Two-dimensional H₂⁺ at a bond length of 1 in an elliptical cavity, odd in z: a lower bound from the local energy, built term by term

An electron moves in the xz plane around two fixed nuclei on the z axis: A, of charge 1, at z = −0.5, and B, of charge 1, at z = 0.5. Its distances are a from A and b from B. A hard wall confines it to a + b ≤ 1.5. E is the lowest level that is odd in z. In atomic units, without the constant Coulomb energy between A and B,
  H = −∇²/2 + V, with V = −1/a − 1/b.
A large variational calculation gives E ≈ 7.2842 (computed). The task is to prove a lower bound without a basis set.

The configurations are |a − b| ≤ 1 ≤ a + b ≤ 1.5. Let c = (a² + b² − 1)/(2ab), the cosine of the angle between the directions to A and B. Also z = (a² − b²)/2. The lowest state is unique and has no nodes beyond those that its symmetry forces, so it is χ times a function of a and b that is symmetric in a and b, where χ = z. As ∇²χ = 0, ∇²(χf) = χΔf, where Δf = ∇²f + 2∇χ·∇f/χ. Then
  |∇a|² = 1, |∇b|² = 1, ∇a·∇b = c, Δa = 1/(az) + 3/a, Δb = 3/b − 1/(bz).

The local energy of φ = χ exp(−S) is
  W = Hφ/φ = V + ΔS/2 − |∇S|²/2.
For any state ψ of this form, integration by parts gives ⟨ψ|H − W|ψ⟩ = ∫|∇ψ − ψ∇φ/φ|²/2 ≥ 0, so E ≥ inf W (Barta's inequality). Here S must be finite inside the region. It may have cusps, but no kink across a line, which would add a delta function to W. W is concave in the coefficients of S, so optimizing them is a convex problem with one constraint for each configuration, and only a few constraints are active. Adding a multiple of f to S changes W at the rate Δf/2 − ∇S·∇f. It can raise the best bound by at most its coefficient times the sum of these rates, weighted by the active constraints' Lagrange multipliers. Limits are for ε → 0⁺. Where W diverges, the constraint is that its leading coefficient is not negative, and the rates are those of that coefficient. The rates use the printed coefficients. Multipliers and optimized values are only computed. The multipliers add up to 1, apart from those where W diverges, and negligible ones are left out. “Proved” means that W ≥ the bound, with its denominators cleared, was verified rigorously for all configurations by Bernstein subdivision. Proved bounds are rounded down, and the gaps and their percentages come from the bounds and E as printed.

Start with S = α(a + b) + β ln(1.5 − a − b), for which
  W = α/(2az) − α/(2bz) + (3α − 2)/(2a) + (3α − 2)/(2b) − β/(2az(1.5 − a − b)) + β/(2bz(1.5 − a − b)) − 3β/(2a(1.5 − a − b)) − 3β/(2b(1.5 − a − b)) − β/(1.5 − a − b)² − βc/(1.5 − a − b)² − (α − β/(1.5 − a − b))² − c(α − β/(1.5 − a − b))².
With β = −1 and α = 1.2, E ≥ 2.4 is proved, which leaves a gap of 4.9 to the computed E.
At the optimum, the active constraints are:
  (1) a = 0.5, b = 0.5 (between A and B, in the midplane): W = 2α − 4β − 4, multiplier 0.76
  (2) a = 0.64, b = 0.64 (in the midplane): multiplier 0.24

Each new term comes from a scan of simple ones, with constants sized from the variational wave function. Every candidate in turn is added, with all the coefficients roughly optimized, and one is picked by how much of the gap it closes, with a penalty for a long Δf. The other candidates shown are sampled afterwards, favouring those that gain, but leaving out any that beat it or nearly tie. Pairs of the candidates shown are tried too, though some may be skipped. A pair is kept only if it looks clearly better than those tried that include the term picked and have no tiny coefficient. The search also tries dropping a term that it added earlier, or changing any constant in it. These tries are reported only when they are adopted.

Round 1. About 35 candidates are tried for a term γf, including these:
  f = b/(2 + a) + a/(2 + b), Δf = −1/(bz(2 + a)) + 3/(b(2 + a)) − b/(az(2 + a)²) − 3b/(a(2 + a)²) − 2c/(2 + a)² + 2b/(2 + a)³ + 1/(az(2 + b)) + 3/(a(2 + b)) + a/(bz(2 + b)²) − 3a/(b(2 + b)²) − 2c/(2 + b)² + 2a/(2 + b)³.
  f = ln(1 + a²) + ln(1 + b²), Δf = 2/(z(1 + a²)) + 8/(1 + a²) − 4a²/(1 + a²)² − 2/(z(1 + b²)) + 8/(1 + b²) − 4b²/(1 + b²)².
  f = (a − b)², Δf = 2a/(bz) − 2b/(az) + 16 − 6a/b − 6b/a − 4c.
  f = ab, Δf = −a/(bz) + b/(az) + 3a/b + 3b/a + 2c.
With all the coefficients optimized again:
  f | rates at (1), (2) | weighted sum | best γ | bound
  b/(2 + a) + a/(2 + b) | 1.8, −1.2 | 1.1 | 4.3 | 6.5
  ln(1 + a²) + ln(1 + b²) | 4.5, −4.3 | 2.4 | 1.2 | 5.2
  (a − b)² | 12, 7.3 | 11 | 0.46 | 6.8
  ab | −2, −5.4 | −2.8 | −1.6 | 6.2
Keep (a − b)², so that S = α(a + b) + β ln(1.5 − a − b) + γ(a − b)².
With γ = 0.45, β = −1 and α = 1.02, E ≥ 6.79 is proved, which leaves a gap of 0.49.
At the optimum, the active constraints are:
  (1) a = 0.95, b = 0.15 (on the side of B): multiplier 1
  (2) a = 0.75 − ε, b = 0.75 − ε (at the wall, in the midplane): ε²W → −5β²/18 − 5β/18, multiplier 17

Round 2. About 30 candidates are tried for a term δf, including these:
  f = ln(a² + b²), Δf = 4(1 + 2a² + 2b²)/(a² + b²)².
  f = ln(2 + (a − b)²), Δf = 2(6 − 7a² + 14ab − 7b² − 2a⁴ + 8a³b − 12a²b² + 8ab³ − 2b⁴)/(ab(2 + a² − 2ab + b²)²).
  f = (a + b)², Δf = −2a/(bz) + 2b/(az) + 16 + 6a/b + 6b/a + 4c.
  f = ln(0.2 + ab), Δf = −5(3 − 4a² + 10ab − 4b² − 10a³b − 10ab³)/(ab(1 + 5ab)²).
  f = 1/(a² + b²), Δf = −8/(a² + b²)³.
  f = (a − b)⁶, Δf = 6(7 − 8a² + 16ab − 8b²)(a − b)⁴/(ab).
With all the coefficients optimized again:
  f | rates at (1), (2) | weighted sum | best δ | bound
  ln(a² + b²) | −1.1, 0 | −1.1 | −0.094 | 6.90
  ln(2 + (a − b)²) | −0.40, 0 | −0.4 | −0.40 | 6.96
  (a + b)² | 1.5, 0 | 1.5 | 0.13 | 6.91
  ln(0.2 + ab) | −2.7, 0 | −2.7 | −0.051 | 6.91
  1/(a² + b²) | 3.3, 0 | 3.3 | 0.031 | 6.89
  (a − b)⁶ | 13, 0 | 13 | 0.018 | 7.00
Keep (a − b)⁶, so that S = α(a + b) + β ln(1.5 − a − b) + γ(a − b)² + δ(a − b)⁶.
With δ = 0.018, γ = 0.442, β = −1 and α = 1, E ≥ 6.99 is proved, which leaves a gap of 0.29.
At the optimum, the active constraints are:
  (1) a = 0.9, b = 0.2 (on the side of B): multiplier 0.85
  (2) a = 1.05, b = 0.05 (on the axis, on the side of B): multiplier 0.15
  (3) a = 0.75 − ε, b = 0.75 − ε (at the wall, in the midplane): ε²W → −5β²/18 − 5β/18, multiplier 18
Constraint (2) lies on a = 1 + b, where
  W = (3α − 6γ − 18δ − 2)/(2b) − (α − 2γ − 6δ)/(b(1 + 2b)) + (α + 2γ + 6δ)/((1 + 2b)(1 + b)) − 2β/((1 + 2b)(1 + b)(1 − 4b)) + 2β/(b(1 + 2b)(1 − 4b)) + (3α + 6γ + 18δ − 2)/(2(1 + b)) − 3β/((1 + b)(1 − 4b)) − 3β/(b(1 − 4b)) − 8β/(1 − 4b)² − (2α − 4β/(1 − 4b))²/2.

Round 3. About 25 candidates are tried for a term ηf, including these:
  f = 1/(a² + b²).
  f = ln(0.5 + (a − b)²), Δf = 4(3 − 2a² + 4ab − 2b² − 4a⁴ + 16a³b − 24a²b² + 16ab³ − 4b⁴)/(ab(1 + 2a² − 4ab + 2b²)²).
  f = ln(a² + b²).
  f = (a + b)².
With all the coefficients optimized again:
  f | rates at (1), (2), (3) | weighted sum | best η | bound
  1/(a² + b²) | 1.5, 9.6, 0 | 2.7 | 0.015 | 7.031
  ln(0.5 + (a − b)²) | 0.45, −13, 0 | −1.6 | −0.023 | 7.026
  ln(a² + b²) | 0.70, −8.7, 0 | −0.71 | −0.047 | 7.020
  (a + b)² | 1.2, 4.2, 0 | 1.7 | 0.15 | 7.149
Keep (a + b)², so that S = α(a + b) + β ln(1.5 − a − b) + γ(a − b)² + δ(a − b)⁶ + η(a + b)².
With η = 0.15, δ = 0.018, γ = 0.454, β = −1 and α = 0.716, E ≥ 7.145 is proved, which leaves a gap of 0.14.
At the optimum, the active constraints are:
  (1) a = 0.845, b = 0.155 (between A and B, on the side of B): multiplier 0.66
  (2) a = 1.1, b = 0.1 (on the axis, on the side of B): multiplier 0.29
  (3) a = 0.95, b = 0.26 (on the side of B): multiplier 0.05
  (4) a = 0.75 − ε, b = 0.75 − ε (at the wall, in the midplane): ε²W → −5β²/18 − 5β/18, multiplier 11
  (5) a = 1 + ε, b = ε (at B): εW → α/2 − β − γ − 3δ + η − 1, multiplier 0.82
Constraint (1) lies on a = 0.5 + 0.5ℓ, b = 0.5 − 0.5ℓ for some ℓ, where
  W = 4γ + 60δℓ⁴ + 2(α − 2β + 2η)/(ℓ(1 + ℓ)) + (3α − 6β + 4γ + 6η − 2)/(1 + ℓ) + 6γℓ/(1 + ℓ) + 12δℓ⁴/(1 + ℓ) + 18δℓ⁵/(1 + ℓ) − 2(α − 2β + 2η)/(ℓ(1 − ℓ)) + (3α − 6β + 4γ + 6η − 2)/(1 − ℓ) − 6γℓ/(1 − ℓ) + 12δℓ⁴/(1 − ℓ) − 18δℓ⁵/(1 − ℓ) − (4γℓ + 12δℓ⁵)²/2.

Round 4. About 25 candidates are tried for a term ζf, including these:
  f = ln(0.5 + (a − b)²).
  f = ln(0.5 + ab), Δf = −2(3 − 4a² + 4ab − 4b² − 4a³b − 4ab³)/(ab(1 + 2ab)²).
  f = a/(0.5 + a) + b/(0.5 + b), Δf = 1/(az(0.5 + a)) + 3/(a(0.5 + a)) − 1/(z(0.5 + a)²) − 5/(0.5 + a)² + 2a/(0.5 + a)³ − 1/(bz(0.5 + b)) + 3/(b(0.5 + b)) + 1/(z(0.5 + b)²) − 5/(0.5 + b)² + 2b/(0.5 + b)³.
With all the coefficients optimized again:
  f | rates at (1), (2), (3), (4), (5) | weighted sum | best ζ | bound
  ln(0.5 + (a − b)²) | 0.93, −6.1, 0.50, 0, −0.67 | −1.7 | −0.024 | 7.186
  ln(0.5 + ab) | 0.52, −5.3, −4.7, 0, 1 | −0.61 | no gain (meaning under about 1% of what is left to gain)
  a/(0.5 + a) + b/(0.5 + b) | 0.51, −6.7, −3.9, 0, 1 | −0.98 | no gain
Keep ln(0.5 + (a − b)²), so that S = α(a + b) + β ln(1.5 − a − b) + γ(a − b)² + δ(a − b)⁶ + η(a + b)² + ζ ln(0.5 + (a − b)²).
With ζ = −0.024, η = 0.15, δ = 0.015, γ = 0.4779, β = −1 and α = 0.714, E ≥ 7.183 is proved, which leaves a gap of 0.10.
The search went further, but those steps are left out, as each gained little or was not proved.

In all, S = 0.714(a + b) − ln(1.5 − a − b) + 0.4779(a − b)² + 0.015(a − b)⁶ + 0.15(a + b)² − 0.024 ln(0.5 + (a − b)²)
gives E ≥ 7.183. The gap is 2.1% of the first one. Optimized, all the terms give 7.186, and leaving out one that was added earlier would give:
  without (a − b)²: 6.45
  without (a − b)⁶: 7.03
  without (a + b)²: 7.03